Choosing N-representability conditions beyond P, Q and G: 8 electrons in 7 orbitals of triplet oxyallyl with its O–C2 bond stretched to 3.00 Å

Triplet oxyallyl (C₃H₄O, SMILES O=C([CH2])[CH2], with its heavy atoms numbered from the left), with its O–C2 bond stretched from 1.25 to 3.00 Å. It lies in the yz plane. Bond lengths in Å: C2–C3, C2–C4 1.43. We keep 8 electrons in 7 localized ROHF/6-31G* orbitals of the triplet, and freeze the other 22. Filled in the mean field: 1 = πx(C3–C2–C4), 2 = py(O), 3 = σ(O–C2). Half filled: 4 = px(C3) − px(C4), 5 = px(O). Empty: 6 = σ*(O–C2), 7 = πx*(C3–C2–C4).

H = Σ h_pq E_pq + ½ Σ (pq|rs)(E_pq E_rs − δ_qr E_ps), where E_pq = a_p†a_q + b_p†b_q, and a and b annihilate up and down electrons. Our bounds are for this finite model, defined by these rounded integrals, with h_pq = h_qp, (pq|rs) = (qp|rs) = (rs|pq) and all others zero. All energies are in millihartree.
h11 = −2079, h22 = −3378, h33 = −2998, h44 = −1697, h55 = −3416, h66 = −2488, h77 = −1740, h15 = −12, h17 = 216, h36 = −460, h57 = −17
(11|11) = 409, (11|22) = 152, (11|33) = 228, (11|44) = 345, (11|55) = 152, (11|66) = 360, (11|77) = 414, (22|22) = 782, (22|33) = 525, (22|44) = 133, (22|55) = 716, (22|66) = 335, (22|77) = 152, (33|33) = 487, (33|44) = 182, (33|55) = 532, (33|66) = 393, (33|77) = 233, (44|44) = 378, (44|55) = 132, (44|66) = 261, (44|77) = 360, (55|55) = 809, (55|66) = 339, (55|77) = 152, (66|66) = 498, (66|77) = 375, (77|77) = 440
(13|13) = 5, (14|14) = 93, (16|16) = 12, (17|17) = 99, (23|23) = 25, (25|25) = 40, (26|26) = 11, (34|34) = 1, (35|35) = 26, (36|36) = 173, (37|37) = 7, (46|46) = 1, (47|47) = 101, (56|56) = 11, (67|67) = 16
(11|15) = −2, (11|17) = −58, (11|36) = −104, (11|57) = −1, (22|15) = 4, (22|17) = −20, (22|36) = 212, (22|57) = 6, (33|15) = 2, (33|17) = −47, (33|36) = 107, (33|57) = 4, (44|15) = −2, (44|17) = 37, (44|36) = −62, (44|57) = −2, (55|15) = 4, (55|17) = −20, (55|36) = 217, (55|57) = 7, (66|17) = −103, (66|36) = −65, (66|57) = 1, (77|15) = −2, (77|17) = −56, (77|36) = −112, (77|57) = −1
(13|16) = −7, (13|35) = 1, (13|37) = −5, (13|67) = 8, (14|23) = −1, (14|45) = −2, (14|47) = 92, (15|36) = 2, (16|37) = 7, (16|67) = −12, (17|36) = 44, (17|57) = −1, (23|26) = 17, (23|47) = −1, (35|56) = 17, (35|67) = 1, (36|57) = 3, (37|67) = −9, (45|47) = −2

How cheaply can we bound the energy E of the lowest triplet to within 3? The variational 2-RDM (two-electron reduced density matrix) lower bound, or bootstrap, is a semidefinite program. Its unknowns are the one- and two-body moments (expectation values), and it minimizes ⟨H⟩ under conditions that the true state meets. The moments that it finds, the minimizer, need not be those of any state. They can be taken real, and averaged over spin rotations and the changes of orbitals' signs that leave H unchanged. For an open shell, averaging over rotations makes the program smaller but the bound weaker. We start with the sum rules ⟨N⟩ = 8, ⟨E_pq N⟩ = 8⟨E_pq⟩ and ⟨S²⟩ = 2, and with ⟨O†O⟩ ≥ 0 for every O that removes two electrons (the P condition), adds two (Q) or moves one (G). At each step we try further conditions, going on to larger ones, up to a limit, if none gains much. We shortlist them by their results, and from that list keep the cheapest that meets the target, or else the cheapest that gains at least half as much as the best.

For orbital 1, say, n1 = E11, m1 = 2 − n1, q1 = n1 − 1, S1 is its spin, and z1, s1 and d1 project on zero, single and double occupation. A configuration lists the number of electrons in each orbital. The upper bound comes from a truncated configuration-interaction (CI) trial state, here CI in the configurations 2121200, 2101220, 2111210, 1121201, 0121202, 1111211, 1101221 and 0101222, at −12808.02. Its main configurations, with their weights rounded down, are 2121200 75.0%, 2101220 8.7%, 2111210 7.2%, 1121201 5.0%, 0121202 1.7%, 1111211 1.1%. We build several such states with the help of full CI, which is affordable here, and pick one with a small error. Full CI also guides the search, by showing how much is left to gain. Numbers are computed in floating point unless they are called proved. Proved bounds are rounded outwards. Unproved energies and gains can be off by 1 in their last digit, as we round them so that they add up. Working uses the printed numbers, an expectation value given without working uses the unrounded moments, and a 0 may be a small number rounded.

Step 1. P, Q and G give −12833.82, which leaves a gap of 25.80. We show a few of the moments, rounded, in units of 10⁻³. We mostly pick ones that differ a lot from the trial state's, or that a test below depends on.
moment | meaning | trial state | minimizer
q2 | excess electrons in py(O) | 0 | 125
s2 | py(O) singly occupied | 1000 | 874
z1 | πx(C3–C2–C4) empty | 19 | 50
m1n7 | holes in πx(C3–C2–C4) times electrons in πx*(C3–C2–C4) | 146 | 213
S1·S3 | spin correlation of πx(C3–C2–C4) and σ(O–C2) | −5 | −16
S1·S7 | spin correlation of πx(C3–C2–C4) and πx*(C3–C2–C4) | 9 | −3
E63² | a pair from σ(O–C2) to σ*(O–C2) | −561 | −650
Against the trial state, the minimizer changes the terms of H that move no electrons by +14.8. Among the others, it saves most on moving a pair from σ(O–C2) to σ*(O–C2) (−15.4), then an electron from πx(C3–C2–C4) to πx*(C3–C2–C4) (−11.5), then a pair from πx(C3–C2–C4) to πx*(C3–C2–C4) (−6.4).

To find the numbered tests, we scan thousands of simple inequalities at the minimizer, and pick a few that it breaks, favouring short ones with a large estimated gain.

(1) An odd number of electrons in πx(C3–C2–C4), orbital 4 and πx*(C3–C2–C4) leaves a net spin. With Y = m1 − q4 − n7 and T = S1 + S4 + S7, Y + 2Tz is odd, so its square is at least 1, and averaging over rotations gives 3Y² + 4T² ≥ 3.
⟨Y²⟩ = ⟨1 + m1 + n7 + 2 z1 − s4 + 2 d7 − 2 m1q4 − 2 m1n7 + 2 q4n7⟩ = 1000 + 132 + 110 + 2(50) − 958 + 2(47) − 2(14) − 2(213) + 2(3) = 30
⟨T²⟩ = ⟨¾ s1 + ¾ s4 + ¾ s7 + 2 S1·S4 + 2 S1·S7 + 2 S4·S7⟩ = ¾(33) + ¾(958) + ¾(17) + 2(−46) + 2(−3) + 2(−23) = 612
⟨3Y² + 4T² − 3⟩ = 3(30) + 4(612) − 3000 = −462, which is impossible. The trial state gives 31.

(2) W = 2 S1·S4 + S1·S3 vanishes unless πx(C3–C2–C4) has an unpaired electron. If only orbital 4 has one too, W ≥ −3/2, and if only 3 has, W ≥ −¾. If both have, W is ¾ in the quartet and −¾ ± ½√3 in the doublets. So, rounding down, W ≥ −(13/8) s1.
⟨(13/8) s1 + 2 S1·S4 + S1·S3⟩ = (13/8)(33) + 2(−46) + (−16) ≈ −54, which is impossible. The trial state gives 23.

Erdahl's T1 condition is ⟨O†O + OO†⟩ ≥ 0 for any sum O of products of three annihilators. The three-body terms cancel. T2 is like T1, but for products of a creator followed by two annihilators. T2′ extends T2 by letting each of its two squares add its own single annihilators, on any of the same orbitals, to O. Braces limit O to some orbitals. Three sets in braces give the orbitals for each of O's three factors. We can ask that a few orbitals have a positive reduced density matrix, with only the electron numbers and spins that the other orbitals can complete. Its higher moments are new unknowns, shared with any other condition on those orbitals.
A condition's cost is its number of Lagrange multipliers: one for an equation or inequality, and r(r + 1)/2 for each spin block with r rows, which makes 3724 for P, Q and G. Its least eigenvalue is that of its matrix at the current minimizer, in the moments' units, with a row for each distinct product of operators. Its gain is the rise in the bound when we add it and solve again. A density matrix has a row for each allowed state. Higher moments are chosen to make the least eigenvalue as large as possible, even where kept conditions share them.
To search for good orbitals for a type of condition, we estimate the gains of many choices, solve with up to three of the most promising, and list the best. Other candidates may just take the orbitals of a numbered test. In all we solve with 12 conditions, and list 8.
condition | cost | least eigenvalue | gain
(1) alone | 1 | – | 1.99
(1) for every choice of orbitals | 35 | – | 2.04
density matrix of {1,3,4} | 104 | −4.0 | 1.37
T2′ on {1,7}†{4}{1,7} | 115 | −32 | 4.80
(2) for every choice of orbitals | 210 | – | 0.85
T2 on {1,4,7} | 423 | −32 | 5.68
T2′ on {1,4,7} | 606 | −36 | 5.90
T1 on {1,3,4}{4,6,7}{1,3,6,7} | 721 | −48 | 8.83
We keep T2′ on {1,7}†{4}{1,7}, and the gap falls to 21.00.

Step 2.
moment | meaning | trial state | minimizer
q2 | excess electrons in py(O) | 0 | 125
s2 | py(O) singly occupied | 1000 | 875
m1n7 | holes in πx(C3–C2–C4) times electrons in πx*(C3–C2–C4) | 146 | 187
S3·S4 | spin correlation of σ(O–C2) and orbital 4 | 20 | 51
E63² | a pair from σ(O–C2) to σ*(O–C2) | −561 | −649

(3) X = m1 − n7, or 2 less the electrons in πx(C3–C2–C4) and πx*(C3–C2–C4), takes integer values, so X² ≥ X.
⟨X⟩ = ⟨m1 − n7⟩ = 145 − 119 = 26
⟨X²⟩ = ⟨m1 + n7 + 2 z1 + 2 d7 − 2 m1n7⟩ = 145 + 119 + 2(35) + 2(25) − 2(187) = 10
⟨½X(X − 1)⟩ = ½(10) − ½(26) = −8, which is impossible. The trial state gives 0.

(4) The spin of orbital 4 can couple to σ(O–C2) only while that holds one electron, and S3·S4 is −¾ in a singlet and ¼ in a triplet. So S3·S4 ≤ ¼ s3.
⟨¼ s3 − S3·S4⟩ = ¼(48) − 51 = −39, which is impossible. The trial state gives 1.4.

A triangle inequality says that the probabilities of an occupation pattern on three spin orbitals and of its opposite have a nonnegative sum.
We solve with 16 conditions, and list 10.
condition | cost | least eigenvalue | gain
(3) alone | 1 | – | 0.30
density matrix of {3,4} | 15 | −20 | 0.55
(3) for every choice of orbitals | 21 | – | 0.30
(4) for every choice of orbitals | 42 | – | 0.31
T2′ on {1,4,5,7}†{3,6}{3,6} | 416 | −44 | 1.14
T2 on {3,4,6} | 423 | −56 | 0.68
T2′ on {3,4,6} | 606 | −57 | 0.71
T1 on {1,4,7}{3,6,7}{1,3,4,6} | 721 | −43 | 3.50
T1 on {1,3,4}{4,6,7}{1,3,6,7} | 721 | −43 | 5.08
all triangle inequalities | 728 | −23 | 0.81
We keep T1 on {1,3,4}{4,6,7}{1,3,6,7}, and the gap falls to 15.92.

Step 3.
moment | meaning | trial state | minimizer
q2 | excess electrons in py(O) | 0 | 309
s2 | py(O) singly occupied | 1000 | 690
S1·S5 | spin correlation of πx(C3–C2–C4) and px(O) | 0 | 18
S4·S5 | spin correlation of orbital 4 and px(O) | 0 | 64
E63 | an electron from σ(O–C2) to σ*(O–C2) | −155 | −123

(5) While px(O) holds one electron, the other orbitals have spin ½ or 3/2, to make 1 in all. Then S5·S = ½(S² + S5² − (S − S5)²) is 1 or −½. So S5·S ≤ s5.
⟨S5·S⟩ = ⟨¾ s5 + S1·S5 + S2·S5 + S3·S5 + S4·S5 + S5·S6 + S5·S7⟩ = ¾(267) + 18 + 0 + 16 + 64 + 14 + 12 ≈ 324
⟨s5 − S5·S⟩ = 267 − 324 = −57, which is impossible. The trial state gives 0.

Doublet or quartet limits O to that spin.
We solve with 34 conditions, and list 12. From a long list like this one we also drop some at random, but never the best of all.
condition | cost | least eigenvalue | gain
(5) alone | 1 | – | 0.05
(5) for every choice of orbitals | 7 | – | 0.08
T2′ on {1,2} | 81 | 14 | 0.00
T2′ on {1,5,7}†{3,6}{3,6} | 259 | −21 | 0.23
T2 on {1,4,7} | 423 | −1.3 | 0.05
T2′ on {1,4,7} | 606 | −1.8 | 0.21
T1 on {1,4,7}{3,6,7}{1,3,4,6} | 721 | −3.3 | 0.41
T1 on {1,3,5,6,7} | 875 | −26 | 0.41
T1 on {1,3,4,5,6,7} | 2695 | −26 | 0.95
quartet T2 on {2,3,5,6,7}†{1,3,4,5,6}{2,3,4,5,6} | 2850 | −14 | 0.85
T2′ on {2,3,5,6} | 2928 | −29 | 5.18
T1 on {1,3,6}{1,3,4,6,7}{2,3,4,5,6,7} | 3646 | −29 | 0.91
The last addition has cut the gain of T1 on {1,4,7}{3,6,7}{1,3,4,6} from 3.50 to 0.41. We keep T2′ on {2,3,5,6}, and the gap falls to 10.74.

Step 4. The unit is now 10⁻⁴.
moment | meaning | trial state | minimizer
m5 | holes in px(O) | 0 | 2359
q2 | excess electrons in py(O) | 0 | 2709
s2 | py(O) singly occupied | 10000 | 7290
E63 | an electron from σ(O–C2) to σ*(O–C2) | −1547 | −1365
E61E73 | electrons from πx(C3–C2–C4) to σ*(O–C2) and from σ(O–C2) to πx*(C3–C2–C4) | −463 | −1114
Against the trial state, the minimizer changes the terms of H that move no electrons by +27.9. Among the others, it saves most on moving an electron from σ(O–C2) to σ*(O–C2) (−27.2).

Three-positivity is ⟨O†O⟩ ≥ 0 for every O with terms of degree one and three, with the three-body moments as new unknowns.
We solve with 18 conditions, and list 12.
condition | cost | least eigenvalue | gain
density matrices of all pairs | 315 | −7.1 | 0.01
T2′ on {1,3,4,5,6,7}†{1}{1,3,4} | 981 | −74 | 1.29
three-positivity on {1,4,7} | 1094 | −37 | 0.64
density matrices of {1,4,5,7} and {1,4,6,7} | 1756 | −4.2 | 2.35
T2 on {1,4,5,7} | 2380 | −75 | 0.49
T1 on {1,3,4,5,6,7} | 2695 | −103 | 0.83
T2′ on {1,4,6,7}†{1,3,4}{1,3,4,7} | 2785 | −91 | 1.26
T2′ on {1,3,4,7}†{1,4,6,7}{1,4,6,7} | 3075 | −78 | 1.28
quartet T2 on {1,3,5,7}†{1,3,4,5,6,7}{2,3,4,5,6,7} | 3570 | −56 | 0.40
three-positivity on {1,3,4,6,7} | 21330 | −117 | 5.90
all of T2 | 69874 | −273 | 2.06
all of T2′ | 74781 | −520 | 5.38
We keep three-positivity on {1,3,4,6,7}, and the gap falls to 4.84.

Step 5.
moment | meaning | trial state | minimizer
q2 | excess electrons in py(O) | 0 | 1699
s2 | py(O) singly occupied | 10000 | 8301
S2·S6 | spin correlation of py(O) and σ*(O–C2) | −542 | −700
S4·S6 | spin correlation of orbital 4 and σ*(O–C2) | −152 | −383
E63 | an electron from σ(O–C2) to σ*(O–C2) | −1547 | −1476

(6) While σ*(O–C2) holds one electron, the other orbitals have spin ½ or 3/2, to make 1 in all. Then S6·S = ½(S² + S6² − (S − S6)²) is 1 or −½. So S6·S ≥ −½ s6.
⟨S6·S⟩ = ⟨¾ s6 + S1·S6 + S2·S6 + S3·S6 + S4·S6 + S5·S6 + S6·S7⟩ = ¾(1058) + 28 + (−700) + (−204) + (−383) + (−120) + (−87) = −672.5
⟨½ s6 + S6·S⟩ = ½(1058) + (−672.5) = −143.5, which is impossible. The trial state gives 157. Mixing in 143.5/300.5 ≈ 48% of the trial state would repair it, so alone it can close at most that much of the gap.

condition | cost | least eigenvalue | gain
(6) alone | 1 | – | 0.05
(6) for every choice of orbitals | 7 | – | 0.05
density matrices of all pairs | 315 | −20 | 0.01
all triangle inequalities | 728 | 5.9 | 0.00
all of T1 | 6958 | −147 | 0.55
three-positivity on {1,2,4,5,7} | 21330 | −107 | 0.87
all of T2 | 69874 | −195 | 1.06
all of T2′ | 74781 | −326 | 2.03
We keep all of T2′, and the gap falls to 2.81.

These five additions cost 99875, and meet the target. Leaving out each addition in turn would lose 0.00, 0.00, 0.00, 2.55 and 2.03. So T2′ on {2,3,5,6}, the costliest that the target can spare, could now be dropped, which would save 2928 and leave a gap of 2.81. For comparison, P, Q and G would leave 15.44 with all of T1 at a cost of 6958, or 5.74 with all of T2′ at a cost of 74781.

For the member of the multiplet with Sz = S, which S₊ annihilates, instead of the average over rotations, P, Q and G alone would cost 10675 and leave an energy gap of 13.00.

For the conditions that we kept, the Lagrange multipliers write H as a constant plus terms with nonnegative expectation values (a sum-of-squares certificate, too long to print). Rounding them and the trial state, checking in exact arithmetic and rounding the result outwards proves −12810.83 ≤ E ≤ −12808.02.
Evaluating the certificate in the trial state shows where the remaining gap is, rounded so as to add up: 0.03 in P, 0.06 in Q, 1.53 in three-positivity on {1,3,4,6,7} and 1.19 in all of T2′. The other conditions have under 0.01 each. Full CI gives −12809.80, so 1.78 of the gap is the trial state's own error.